Seven quantum particles joined as a network of 10 bonds: bounds from springs

Seven distinguishable particles of mass 1, except that numbers 6 and 7 have mass 2, move in the two-dimensional continuum at zero total momentum. They are bonded along 12, 14, 16, 23, 26, 34, 37, 47, 56, 57, and H = Σpᵢ²/2mᵢ + Σ_bonds v(r), with ħ = 1. Bound the ground-state energy E for v = ln r and v = r.

Bounds are rounded outwards (lower ones down, upper ones up), and the constants in their formulas in the safe direction. Percentages come from the printed numbers.

If the kinetic energy is at least Σap², with each p conjugate to its bond, then E is at least the sum of the lowest levels e(a) of ap² + v. The naive split divides each particle's 1/2m equally among its bonds. Any springs kr²/2 on the bonds give a split that wastes nothing: if their ground state has ⟨r²⟩ = D on a bond, then a = kD²/2 and p = Σₗ⟨rₗ·r⟩pₗ/⟨r²⟩ (optimized Hall–Post). In the tables D, a and e are rounded down in turn, and sums count each bond of a row. For k = 1 the normal modes' z = ω² solve (z − 1)(2z − 3)(z − 3)²(2z − 7)(z − 5) = 0, and are 1, 1.50, 3, 3, 3.50, 5, so Σω = ΣD ≈ 9.796.
bonds | naive a | D | a
12, 34 | 1/6 + 1/6 = 1/3 | 1.02456 | 0.52486
14, 23 | 1/6 + 1/6 = 1/3 | 1.07483 | 0.57762
16, 26, 37, 47 | 1/6 + 1/12 = 1/4 | 0.89513 | 0.40062
56, 57 | 1/4 + 1/12 = 1/3 | 1.00820 | 0.50823

For v = ln r, scaling gives e(a) ≥ 0.526508 + (ln a)/2. The best springs obey k ∝ 1/D, solved by iteration (0.05 s) and rounded.
bond | naive e | e at k = 1 | tuned k | D | a | e
12 (×2) | −0.0228 | 0.2041 | 0.84 | 1.09649 | 0.50496 | 0.1848
14 (×2) | −0.0228 | 0.2520 | 0.78 | 1.18276 | 0.54557 | 0.2235
16 (×4) | −0.1667 | 0.0691 | 1 | 0.92214 | 0.42517 | 0.0988
56 (×2) | −0.0228 | 0.1880 | 0.85 | 1.08584 | 0.50109 | 0.1810
Summing over bonds gives E ≥ −0.8036 (naive), 1.5646 (k = 1) and 1.5738 (tuned k). Parabolas α + 1.18 kr²/2 that touch v lie above it, so envelope theory gives Σα + Σω ≤ −5.2422 + 9.2218 × √1.18, and E ≤ 4.7753. A Gaussian with variances sD has ⟨H⟩ ≤ 2.3055/s + 5 ln s + 0.75987, so E ≤ 1.8892 at s = 0.461. Write it as exp(−ρ²/4s). Any function of this hyperradius ρ sees at most −0.76850∇² + 10 ln ρ − 11.236 in 12 dimensions, the operator that reproduces those terms, so E ≤ 1.8217.
Thus 1.5738 ≤ E ≤ 1.8217. Relative to ⟨T⟩ = 5, the three splits fall short by 53%, 5.1% and 5.0%, and the envelope misses by 59%. Tuning the springs closes 4% of the gap left at k = 1.

For v = r, scaling gives e(a) ≥ 1.73721 a^(1/3). The best springs obey k ∝ 1/√D, solved by iteration (0.06 s) and rounded.
bond | naive e | e at k = 1 | tuned k | D | a | e
12 (×2) | 1.204 | 1.40130 | 0.93 | 1.05455 | 0.51711 | 1.39437
14 (×2) | 1.204 | 1.44677 | 0.9 | 1.11965 | 0.56412 | 1.43541
16 (×4) | 1.094 | 1.28064 | 1 | 0.90665 | 0.41100 | 1.29161
56 (×2) | 1.204 | 1.38634 | 0.93 | 1.04199 | 0.50487 | 1.38328
Summing over bonds gives E ≥ 11.600 (naive), 13.59138 (k = 1) and 13.59256 (tuned k). Parabolas α + 1.07 kr²/2 that touch v lie above it, so envelope theory gives Σα + Σω ≤ 4.918 + 9.542 × √1.07, and E ≤ 14.789. A Gaussian with variances sD has ⟨H⟩ ≤ 2.3854/s + 12.559 √s, so E ≤ 13.644 at s = 0.525. Functions of its hyperradius see at most −0.79514∇² + 3.7018 ρ in 12 dimensions, so E ≤ 13.632.
Thus 13.59256 ≤ E ≤ 13.632. Relative to the best upper bound, the three splits fall short by 15%, 0.30% and 0.29%, and the envelope misses by 8.5%. Tuning the springs closes 3% of the gap left at k = 1.